Anticommutation bounds for the Kitaev model in a field on a ring of 5 linked triangles

With Pauli matrices X, Y, Z on 15 sites, H is the sum of
−3XᵢXⱼ on i–j = 1–3, 4–5, 6–7, 8–9, 10–11, 12–13, 14–15
−YᵢYⱼ on i–j = 1–15, 2–3, 4–6, 7–8, 9–10, 11–12, 13–14
−ZᵢZⱼ on i–j = 1–2, 3–4, 5–6, 7–9, 10–12, 13–15
−Zᵢ on every site
Bound its lowest eigenvalue E₀.

Bounds, including those on the stars' eigenvalues, are rounded outwards (lower ones down, upper ones up). Percentages come from the printed bounds.

The 35 terms alone give E₀ ≥ −7×3 − 28×1 = −49. If strings P anticommute in pairs, (Σ cP)² = Σ c². Split H into such groups, and add up their minima:
  −3X₁X₃ − Y₂Y₃ − Z₁Z₂ ≥ −√11
  −3X₄X₅ − Y₄Y₆ − Z₅Z₆ ≥ −√11
  −3X₆X₇ − Y₇Y₈ − Z₇ ≥ −√11
  −3X₈X₉ − Y₉Y₁₀ − Z₇Z₉ ≥ −√11
  −3X₁₀X₁₁ − Y₁₁Y₁₂ − Z₁₀Z₁₂ ≥ −√11
  −3X₁₂X₁₃ − Y₁₃Y₁₄ − Z₁₃Z₁₅ ≥ −√11
  −3X₁₄X₁₅ − Y₁Y₁₅ − Z₁₅ ≥ −√11
  the 14 terms left, one by one, ≥ −14
So E₀ ≥ −7×√11 − 14×1 ≥ −37.217.

Halving some terms between two groups does better:
  −1.5X₁X₃ − 0.5Y₂Y₃ − Z₁Z₂ ≥ −√3.5
  −1.5X₁X₃ − 0.5Y₂Y₃ − Z₃ ≥ −√3.5
  −1.5X₄X₅ − 0.5Y₄Y₆ − Z₃Z₄ ≥ −√3.5
  −1.5X₄X₅ − 0.5Y₄Y₆ − Z₄ ≥ −√3.5
  −1.5X₆X₇ − 0.5Y₇Y₈ − Z₇ ≥ −√3.5
  −1.5X₆X₇ − Z₆ ≥ −√3.25
  −1.5X₈X₉ − 0.5Y₇Y₈ − Z₇Z₉ ≥ −√3.5
  −1.5X₈X₉ − 0.5Y₉Y₁₀ − Z₉ ≥ −√3.5
  −1.5X₁₀X₁₁ − 0.5Y₉Y₁₀ − Z₁₀Z₁₂ ≥ −√3.5
  −1.5X₁₀X₁₁ − 0.5Y₁₁Y₁₂ − Z₁₁ ≥ −√3.5
  −1.5X₁₂X₁₃ − 0.5Y₁₁Y₁₂ − Z₁₂ ≥ −√3.5
  −1.5X₁₂X₁₃ − 0.5Y₁₃Y₁₄ − Z₁₃ ≥ −√3.5
  −1.5X₁₄X₁₅ − 0.5Y₁Y₁₅ − Z₁₃Z₁₅ ≥ −√3.5
  −1.5X₁₄X₁₅ − 0.5Y₁₃Y₁₄ − Z₁₄ ≥ −√3.5
  −0.5Y₁Y₁₅ − Z₁₅ ≥ −√1.25
  the 6 terms left, one by one, ≥ −6
So E₀ ≥ −13×√3.5 − √3.25 − √1.25 − 6×1 ≥ −33.242.

Or split H into stars, each with the field on a site and half of each of its bonds. Their lowest eigenvalues are at least −2.18 for {1,3,4,6,7,9,10,12,13,15}, −1.582 for {2}, −2.122 for {5} and −1.871 for {8,11,14}, so E₀ ≥ −31.117.

From above, take a stabilizer state with Z₁ = Z₂ = Z₃ = Z₄ = Z₅ = Z₆ = Z₇ = Z₈ = Z₉ = X₁₀X₁₁ = X₁₂X₁₃ = X₁₄X₁₅ = +1. Then Z₁Z₂ = Z₁·Z₂ = +1, Z₃Z₄ = Z₃·Z₄ = +1, Z₅Z₆ = Z₅·Z₆ = +1 and Z₇Z₉ = Z₇·Z₉ = +1. The other 19 terms average 0, as each anticommutes with one of these (X₁X₃ with Z₁, X₄X₅ with Z₄, X₆X₇ with Z₆, X₈X₉ with Z₈, Y₁Y₁₅ with Z₁, Y₂Y₃ with Z₂, Y₄Y₆ with Z₄, Y₇Y₈ with Z₇, …). So E₀ ≤ −3×3 − 13×1 = −22.

A Lanczos vector on 32,768 states certifies E₀ ≤ −29.71410. Relative to that upper bound, the groups are 12% off, the stars 4.7% and the stabilizer state 26%. A moment bound minimizes ⟨H⟩ requiring only ⟨O†O⟩ ≥ 0, for O in the span of 1 and:
  the 45 single Paulis (330 moments after symmetry): E₀ ≥ −34.502, 16% off
  the 35 terms, knowing only which anticommute (Lovász): E₀ ≥ −30.871, 3.9% off
  the terms, with their true products (549 moments, 0.1 s): E₀ ≥ −30.119, 1.4% off

Uncertified means of each type of term:
term | Lovász | last relaxation | a ground state
XX | 0.704 | 0.682 | 0.672
YY | 0.241 | 0.235 | 0.176
ZZ | 0.674 | 0.610 | 0.577
Z | 0.690 | 0.700 | 0.727